Six particles on a line with contact forces, of masses 1, 1, 1, 1, 1 and 1

In the 1D continuum (ħ = 1), six particles with masses 1, 1, 1, 1, 1 and 1 have
H = p₁²/2 + p₂²/2 + p₃²/2 + p₄²/2 + p₅²/2 + p₆²/2 − δ(x₁₂) − δ(x₁₃) − δ(x₁₄) − δ(x₁₅) − δ(x₁₆) − δ(x₂₃) − δ(x₂₄) − δ(x₂₅) − δ(x₂₆) − δ(x₃₄) − δ(x₃₅) − δ(x₃₆) − δ(x₄₅) − δ(x₄₆) − 3δ(x₅₆).
E is the bottom of the spectrum at zero total momentum, with no exchange symmetry imposed. Here xᵢⱼ = xᵢ − xⱼ.

Final and intermediate bounds are rounded outwards (lower ones down, upper ones up). Percentage gaps come from the printed bounds.

1. Pairs. If the momentum k is conjugate to a separation x, the lowest level of ak² − gδ(x) is −g²/(4a). A sum of such terms is at least the sum of their minima, and repulsions can be dropped. If each particle splits its kinetic energy equally among its pairs, they get a = 0.2, 0.2, 0.2, 0.2, 0.2, 0.2, 0.2, 0.2, 0.2, 0.2, 0.2, 0.2, 0.2, 0.2, 0.2, and E ≥ −(14/0.2 + 9/0.2)/4 = −28.75.

2. Local energy. The kinks of ψ = exp(−(1/2)(|x₁₂| + |x₁₃| + |x₁₄| + |x₁₅| + |x₁₆| + |x₂₃| + |x₂₄| + |x₂₅| + |x₂₆| + |x₃₄| + |x₃₅| + |x₃₆| + |x₄₅| + |x₄₆| + 3|x₅₆|)) cancel every δ. With the particles in a given order, ψ decays along each gap at a rate that sums the coefficients across it. Let Q = Σ (change of rate at a particle)²/(its mass). With rates in units of 1/2, Hψ/ψ = −(1/8)Q. Up to symmetry, with relative multiplicities marked ×, the orders are
123456 (×2): rates 5, 8, 9, 8, 7; Q = 5² + 3² + 1² + 1² + 1² + 7² = 86
123546 (×2): rates 5, 8, 9, 10, 7; Q = 5² + 3² + 1² + 1² + 3² + 7² = 94
123564 (×2): rates 5, 8, 9, 10, 5; Q = 5² + 3² + 1² + 1² + 5² + 5² = 86
125346 (×2): rates 5, 8, 11, 10, 7; Q = 5² + 3² + 3² + 1² + 3² + 7² = 102
125364 (×2): rates 5, 8, 11, 10, 5; Q = 5² + 3² + 3² + 1² + 5² + 5² = 94
125634: rates 5, 8, 11, 8, 5; Q = 5² + 3² + 3² + 3² + 3² + 5² = 86
152346 (×2): rates 5, 10, 11, 10, 7; Q = 5² + 5² + 1² + 1² + 3² + 7² = 110
152364: rates 5, 10, 11, 10, 5; Q = 5² + 5² + 1² + 1² + 5² + 5² = 102
512346: rates 7, 10, 11, 10, 7; Q = 7² + 3² + 1² + 1² + 3² + 7² = 118
By Barta's inequality the worst order, 512346, gives E ≥ −(1/8)·118 = −14.75.

3. The same ψ as a trial state. An order's weight is its relative multiplicity (1 unless marked) over the product of its rates:
Σ weights = 2/20160 + 2/25200 + 2/18000 + 2/30800 + 2/22000 + 1/17600 + 2/38500 + 1/27500 + 1/53900 ≤ 0.00060921,
Σ weights·Q = 172/20160 + 188/25200 + 172/18000 + 204/30800 + 188/22000 + 86/17600 + 220/38500 + 102/27500 + 118/53900 ≥ 0.057215,
so E ≤ −(1/8)·0.057215/0.00060921 ≤ −11.73.

Result: −14.75 ≤ E ≤ −11.73. Relative to the trial state's total binding, 11.73, the gaps are 145% (equal shares) and 25.7% (local energy). Orders equivalent to 512346 hold 3.0% of ψ², and those equivalent to 123564, with the largest weight, hold 18.2%.

Second case. Six particles with masses 1, 1, 1, 1, 1 and 1 have
H = p₁²/2 + p₂²/2 + p₃²/2 + p₄²/2 + p₅²/2 + p₆²/2 − δ(x₁₂) − δ(x₁₃) − δ(x₁₄) − δ(x₁₅) − 2δ(x₁₆) − δ(x₂₃) − δ(x₂₄) − δ(x₂₅) − 2δ(x₂₆) − δ(x₃₄) − δ(x₃₅) − 2δ(x₃₆) − δ(x₄₅) − 2δ(x₄₆) − δ(x₅₆).

1. Pairs. If each particle splits its kinetic energy equally among its pairs, they get a = 0.2, 0.2, 0.2, 0.2, 0.2, 0.2, 0.2, 0.2, 0.2, 0.2, 0.2, 0.2, 0.2, 0.2, 0.2, and E ≥ −(11/0.2 + 4·4/0.2)/4 = −33.75.

2. Local energy. The kinks of ψ = exp(−(1/2)(|x₁₂| + |x₁₃| + |x₁₄| + |x₁₅| + 2|x₁₆| + |x₂₃| + |x₂₄| + |x₂₅| + 2|x₂₆| + |x₃₄| + |x₃₅| + 2|x₃₆| + |x₄₅| + 2|x₄₆| + |x₅₆|)) cancel every δ. With rates in units of 1/2, Hψ/ψ = −(1/8)Q. Up to symmetry the orders are
123456: rates 6, 10, 12, 12, 9; Q = 6² + 4² + 2² + 3² + 9² = 146
123465: rates 6, 10, 12, 12, 5; Q = 6² + 4² + 2² + 7² + 5² = 130
123546: rates 6, 10, 12, 11, 9; Q = 6² + 4² + 2² + 1² + 2² + 9² = 142
123564: rates 6, 10, 12, 11, 6; Q = 6² + 4² + 2² + 1² + 5² + 6² = 118
123645: rates 6, 10, 12, 9, 5; Q = 6² + 4² + 2² + 3² + 4² + 5² = 106
123654: rates 6, 10, 12, 9, 6; Q = 6² + 4² + 2² + 3² + 3² + 6² = 110
125346: rates 6, 10, 11, 11, 9; Q = 6² + 4² + 1² + 2² + 9² = 138
125364: rates 6, 10, 11, 11, 6; Q = 6² + 4² + 1² + 5² + 6² = 114
125634: rates 6, 10, 11, 10, 6; Q = 6² + 4² + 1² + 1² + 4² + 6² = 106
126345: rates 6, 10, 11, 9, 5; Q = 6² + 4² + 1² + 2² + 4² + 5² = 98
126354: rates 6, 10, 11, 9, 6; Q = 6² + 4² + 1² + 2² + 3² + 6² = 102
152346: rates 6, 9, 11, 11, 9; Q = 6² + 3² + 2² + 2² + 9² = 134
152364: rates 6, 9, 11, 11, 6; Q = 6² + 3² + 2² + 5² + 6² = 110
162345: rates 6, 11, 11, 9, 5; Q = 6² + 5² + 2² + 4² + 5² = 106
512346: rates 5, 9, 11, 11, 9; Q = 5² + 4² + 2² + 2² + 9² = 130
By Barta's inequality the worst order, 123456, gives E ≥ −(1/8)·146 = −18.25.

3. The same ψ as a trial state.
Σ weights = 1/77760 + 1/43200 + 1/71280 + 1/47520 + 1/32400 + 1/38880 + 1/65340 + 1/43560 + 1/39600 + 1/29700 + 1/35640 + 1/58806 + 1/39204 + 1/32670 + 1/49005 ≤ 0.00034644,
Σ weights·Q = 146/77760 + 130/43200 + 142/71280 + 118/47520 + 106/32400 + 110/38880 + 138/65340 + 114/43560 + 106/39600 + 98/29700 + 102/35640 + 134/58806 + 110/39204 + 106/32670 + 130/49005 ≥ 0.040012,
so E ≤ −(1/8)·0.040012/0.00034644 ≤ −14.43.

Result: −18.25 ≤ E ≤ −14.43. Relative to the trial state's total binding, 14.43, the gaps are 134% (equal shares) and 26.5% (local energy). Orders equivalent to 123456 hold 3.7% of ψ², and those equivalent to 126345, with the largest weight, hold 9.7%.

Third case. Six particles with masses 1, 1, 1, 1, 1 and 1 have
H = p₁²/2 + p₂²/2 + p₃²/2 + p₄²/2 + p₅²/2 + p₆²/2 − 3δ(x₁₂) − 3δ(x₁₃) − 3δ(x₁₄) − δ(x₁₅) − δ(x₁₆) − 3δ(x₂₃) − 3δ(x₂₄) − δ(x₂₅) − δ(x₂₆) − 3δ(x₃₄) − δ(x₃₅) − δ(x₃₆) − δ(x₄₅) − δ(x₄₆) − δ(x₅₆).

1. Pairs. If each particle splits its kinetic energy equally among its pairs, they get a = 0.2, 0.2, 0.2, 0.2, 0.2, 0.2, 0.2, 0.2, 0.2, 0.2, 0.2, 0.2, 0.2, 0.2, 0.2, and E ≥ −(6·9/0.2 + 9/0.2)/4 = −78.75.

2. Local energy. The kinks of ψ = exp(−(1/2)(3|x₁₂| + 3|x₁₃| + 3|x₁₄| + |x₁₅| + |x₁₆| + 3|x₂₃| + 3|x₂₄| + |x₂₅| + |x₂₆| + 3|x₃₄| + |x₃₅| + |x₃₆| + |x₄₅| + |x₄₆| + |x₅₆|)) cancel every δ. With rates in units of 1/2, Hψ/ψ = −(1/8)Q. Up to symmetry, with relative multiplicities marked ×, the orders are
123456 (×2): rates 11, 16, 15, 8, 5; Q = 11² + 5² + 1² + 7² + 3² + 5² = 230
123546 (×2): rates 11, 16, 15, 14, 5; Q = 11² + 5² + 1² + 1² + 9² + 5² = 254
123564 (×2): rates 11, 16, 15, 14, 11; Q = 11² + 5² + 1² + 1² + 3² + 11² = 278
125346 (×2): rates 11, 16, 17, 14, 5; Q = 11² + 5² + 1² + 3² + 9² + 5² = 262
125364 (×2): rates 11, 16, 17, 14, 11; Q = 11² + 5² + 1² + 3² + 3² + 11² = 286
125634: rates 11, 16, 17, 16, 11; Q = 11² + 5² + 1² + 1² + 5² + 11² = 294
152346 (×2): rates 11, 14, 17, 14, 5; Q = 11² + 3² + 3² + 3² + 9² + 5² = 254
152364: rates 11, 14, 17, 14, 11; Q = 11² + 3² + 3² + 3² + 3² + 11² = 278
512346: rates 5, 14, 17, 14, 5; Q = 5² + 9² + 3² + 3² + 9² + 5² = 230
By Barta's inequality the worst order, 125634, gives E ≥ −(1/8)·294 = −36.75.

3. The same ψ as a trial state.
Σ weights = 2/105600 + 2/184800 + 2/406560 + 2/209440 + 2/460768 + 1/526592 + 2/183260 + 1/403172 + 1/83300 ≤ 0.000075869,
Σ weights·Q = 460/105600 + 508/184800 + 556/406560 + 524/209440 + 572/460768 + 294/526592 + 508/183260 + 278/403172 + 230/83300 ≥ 0.018996,
so E ≤ −(1/8)·0.018996/0.000075869 ≤ −31.29.

Result: −36.75 ≤ E ≤ −31.29. Relative to the trial state's total binding, 31.29, the gaps are 152% (equal shares) and 17.4% (local energy). Orders equivalent to 125634 hold 2.5% of ψ², and those equivalent to 123456, with the largest weight, hold 25.0%.